The anatomy of a DQG certificate for singlet SiC, (4e, 5o)

The bond length is set to 1.64 Å. H is the Coulomb Hamiltonian of 4 electrons in the 5 natural orbitals of a ¹B₂ CASSCF/def2-SVP solution, with 8 inner orbitals (6 a₁, 1 b₁, 1 b₂) kept full. This finite model is defined by its integrals in double precision, and its lower bounds say nothing about the continuum.

Orbitals (C2v labels; main atomic weights):
1 (b₁): π; C 2p 62%, Si 3p 37%
2 (a₁): σ on C; C 2p 75%, C 2s 15%
3 (b₂): π; C 2p 54%, Si 3p 44%
4 (b₁): π*; Si 3p 60%, C 2p 37%
5 (b₂): π*; Si 3p 53%, C 2p 45%

The determinant Φ with occupations |02200⟩ lies at −326.3859 hartree. E is H's lowest singlet eigenvalue, in millihartree (mEh) from there, and −E will be called the correlation energy. Which spin and symmetry blocks of the D, Q and G conditions carry the lower bound, and which squares hold its slack?

Energy bounds are rounded outwards (lower ones down, upper ones up). The gaps and percentages that follow come from the printed numbers, except the channels' shares in Φ and Ψ, which are rounded to add up to 100%.

⟨H⟩ is linear in the one- and two-electron density matrices (the moments), so its minimum under conditions that every state obeys is a lower bound, here certified in interval arithmetic. The minimizing moments are called the optimum. With annihilators a, occupations n = a†a and their total N, ⟨B†B⟩ ≥ 0 for any linear combination B of monomials aa (D), a†a† (Q) or a†a (G). For aaa (T1) or a†aa (T2), the three-electron terms cancel in ⟨B†B + BB†⟩ ≥ 0. T2′ is ⟨B†B + CC†⟩ ≥ 0, where C is of type a†aa and B adds single annihilators to it. The moments are spin-invariant, and obey the sum rules ⟨X(N − 4)⟩ = ⟨XS_z⟩ = 0 for X = 1 or a†a. So the 4 electrons form 3 singlet and 3 triplet pairs, and the 6 holes 6 and 9. The singlet operators are P(p,q) = (a_p↑a_q↓ + a_q↑a_p↓)/√2, P(p,p) = a_p↑a_p↓ and C(p,q) = (a†_p↑a_q↑ + a†_p↓a_q↓)/√2, and the triplets are represented by R(p,q) = a_p↑a_q↑ and M(p,q) = a†_p↑a_q↓. Each condition thus splits into a singlet and a triplet channel, which are matrices with a row for each operator.

Full CI (10 ¹B₂ functions) gives a state Ψ with the leading weights |21100⟩ 0.9439, |01120⟩ 0.0265, |11011⟩ 0.0206, |11110⟩ 0.0079, |01102⟩ 0.0006, |01201⟩ 0.0005 and occupations 1.916, 1.000, 0.980, 0.082, 0.022. By symmetry Φ has no weight in it, so the correlation energy here includes a change of configuration. Another singlet lies only about 4.7 mEh higher, so an optimum may resemble a mixture of states more than Ψ. Ψ proves E ≤ −80.644 and is numerically exact, so a lower bound's gap to that is its own slack. DQG gives E ≥ −90.68 in 0.03 s, a gap of 10.036 mEh, or 12% of the correlation energy.

The multipliers found write H − L = Σ w B†B, with L the bound and w ≥ 0 in mEh, up to the sum rules and the spin average. So in Φ the squares add up to −L = 90.68 mEh. These are the largest, with the leading terms of each normalized B (all such details are uncertified).
block | terms of B that annihilate Φ | its other terms | w | ⟨B†B⟩ in Φ | product
G singlet A₁ | 0.69 C(1,4) − 0.63 C(3,5) + 0.21 C(4,1) + … | −0.20 C(5,3) + 0.19 C(2,2) − 0.10 C(3,3) | 553 | 0.055 | 30.4
D singlet A₁ | 0.65 P(1,4) − 0.58 P(3,5) + 0.27 P(5,5) + … | 0.39 P(2,2) + … | 99.9 | 0.15 | 15.0
Q singlet A₁ | 0.71 P†(2,2) + 0.49 P†(3,3) + … | 0.50 P†(1,1) + 0.08 P†(4,4) + … | 54.4 | 0.25 | 13.6
D singlet A₁ | 0.72 P(5,5) + 0.57 P(4,4) + 0.25 P(3,5) + … | 0.23 P(3,3) + 0.12 P(2,2) | 202 | 0.069 | 13.9
That is 80% of the sum.

In Ψ they add up to the gap, and the bound would be exact if every B annihilated Ψ. These are the largest there.
block | terms of B that annihilate Φ | its other terms | w | ⟨B†B⟩ in Ψ | product
G singlet A₁ | 0.69 C(1,4) − 0.63 C(3,5) + 0.21 C(4,1) + … | −0.20 C(5,3) + 0.19 C(2,2) − 0.10 C(3,3) | 553 | 0.0058 | 3.21
D singlet B₂ | 1.00 P(2,5) | −0.02 P(2,3) | 54.0 | 0.021 | 1.13
D singlet B₁ | 0.99 P(2,4) + … | none above 0.01 | 72.0 | 0.014 | 1.01
G singlet A₂ | 0.75 C(1,5) + 0.62 C(3,4) − 0.12 C(5,4) + … | 0.16 C(1,3) + 0.03 C(4,3) | 112 | 0.0079 | 0.885
That is 62% of the sum.

Each channel's share of those two sums, over all its squares before rounding, and the bound without it:
channel | rows | in Φ | in Ψ | E ≥ without it | factor on the gap
D singlet | 15 | 37% | 37% | −106.9 | ×2.62
D triplet | 10 | < 1% | 8% | −102.1 | ×2.14
Q singlet | 15 | 18% | 5% | −100.8 | ×2.01
Q triplet | 10 | < 1% | < 1% | −90.68 | ×1.00
G singlet | 25 | 45% | 49% | −208.8 | ×12.8
G triplet | 25 | < 1% | 1% | −90.68 | ×1.00

Without the G singlet, the optimum violates G, for example on orbitals 1, 3 [π] and 4, 5 [π*]. Take B₁ = a†₄↓a₁↓, B₂ = a†₁↑a₄↑ and B₃ = a†₃↓a₅↓.
rounded mean of | Ψ | optimum
B₁†B₁ = n₁↓(1−n₄↓) = n₁↓ − n₁↓n₄↓ | 0.955 | 0.776
B₂†B₂ = (1−n₁↑)n₄↑ = n₄↑ − n₁↑n₄↑ | 0.038 | 0.129
B₃†B₃ = (1−n₃↓)n₅↓ = n₅↓ − n₃↓n₅↓ | 0.011 | 0.091
B₁†B₂ = a†₁↓a₄↓a†₁↑a₄↑ = a†₁↑a†₁↓a₄↓a₄↑ | −0.158 | −0.284
B₁†B₃ = a†₁↓a₄↓a†₃↓a₅↓ = a†₁↓a†₃↓a₅↓a₄↓ | 0.044 | 0.212
B₂†B₃ = a†₄↑a₁↑a†₃↓a₅↓ = −a†₃↓a†₄↑a₅↓a₁↑ | −0.007 | −0.001
For B = B₁ + 2B₂ − 2B₃, the last column gives ⟨B†B⟩ = 0.776 + 4×0.129 + 4×0.091 − 4×0.284 − 4×0.212 + 8×0.001 = −0.320, against 0.399 in Ψ.

Without the D singlet, the optimum violates D, for example on orbitals 2 [σ on C] and 5 [π*]. Take B₁ = a₂↓a₂↑ and B₂ = a₅↓a₅↑.
rounded mean of | Ψ | optimum
B₁†B₁ = n₂↑n₂↓ | 0.000 | 0.022
B₂†B₂ = n₅↑n₅↓ | 0.001 | 0.020
B₁†B₂ = a†₂↑a†₂↓a₅↓a₅↑ | 0.000 | −0.127
In the last column the cross term's size exceeds the Cauchy–Schwarz limit √(0.022×0.020) = 0.021. For B = B₁ + B₂, ⟨B†B⟩ = 0.022 + 0.020 − 2×0.127 = −0.212, against 0.001 in Ψ.

Without the D triplet, the optimum violates D, for example on orbitals 1 [π] and 4 [π*]. For B = a₄↑a₁↑, B†B = n₁↑n₄↑ has the mean 0.003 in Ψ, but −0.021 in that optimum.

Without the Q singlet, the optimum violates Q, for example on orbitals 1, 3 [π]. Take B₁ = a†₁↑a†₁↓ and B₂ = a†₃↑a†₃↓.
rounded mean of | Ψ | optimum
B₁†B₁ = (1−n₁↑)(1−n₁↓) = 1 − n₁↑ − n₁↓ + n₁↑n₁↓ | 0.028 | 0.024
B₂†B₂ = (1−n₃↑)(1−n₃↓) = 1 − n₃↑ − n₃↓ + n₃↑n₃↓ | 0.021 | −0.002
B₁†B₂ = a₁↓a₁↑a†₃↑a†₃↓ = a†₃↑a†₃↓a₁↓a₁↑ | 0.000 | −0.217
The last column's −0.002 for B₂ is already impossible, and the cross term makes it worse. For B = B₁ + B₂, ⟨B†B⟩ = 0.024 − 0.002 − 2×0.217 = −0.412, against 0.049 in Ψ.

Dropping a single symmetry block of G gives these lower bounds, and factors on the gap.
symmetry | rows | singlet | triplet
A₁ | 9 | −208.8 (×12.8) | −90.68 (×1.00)
A₂ | 8 | −93.38 (×1.27) | −90.68 (×1.00)
B₁ | 4 | −90.68 (×1.00) | −90.68 (×1.00)
B₂ | 4 | −90.68 (×1.00) | −90.68 (×1.00)

Adding three-index channels to DQG, one at a time:
added | rows | E ≥ | gap closed | seconds
T1 doublet | 40 | −88.29 | 24% | 0.03
T1 quartet | 10 | −90.68 | 0% | 0.03
T2′ doublet | 130 | −82.137 | 85% | 0.07
T2′ quartet | 50 | −86.23 | 44% | 0.03
all four | 230 | −81.663 | 90% | 0.09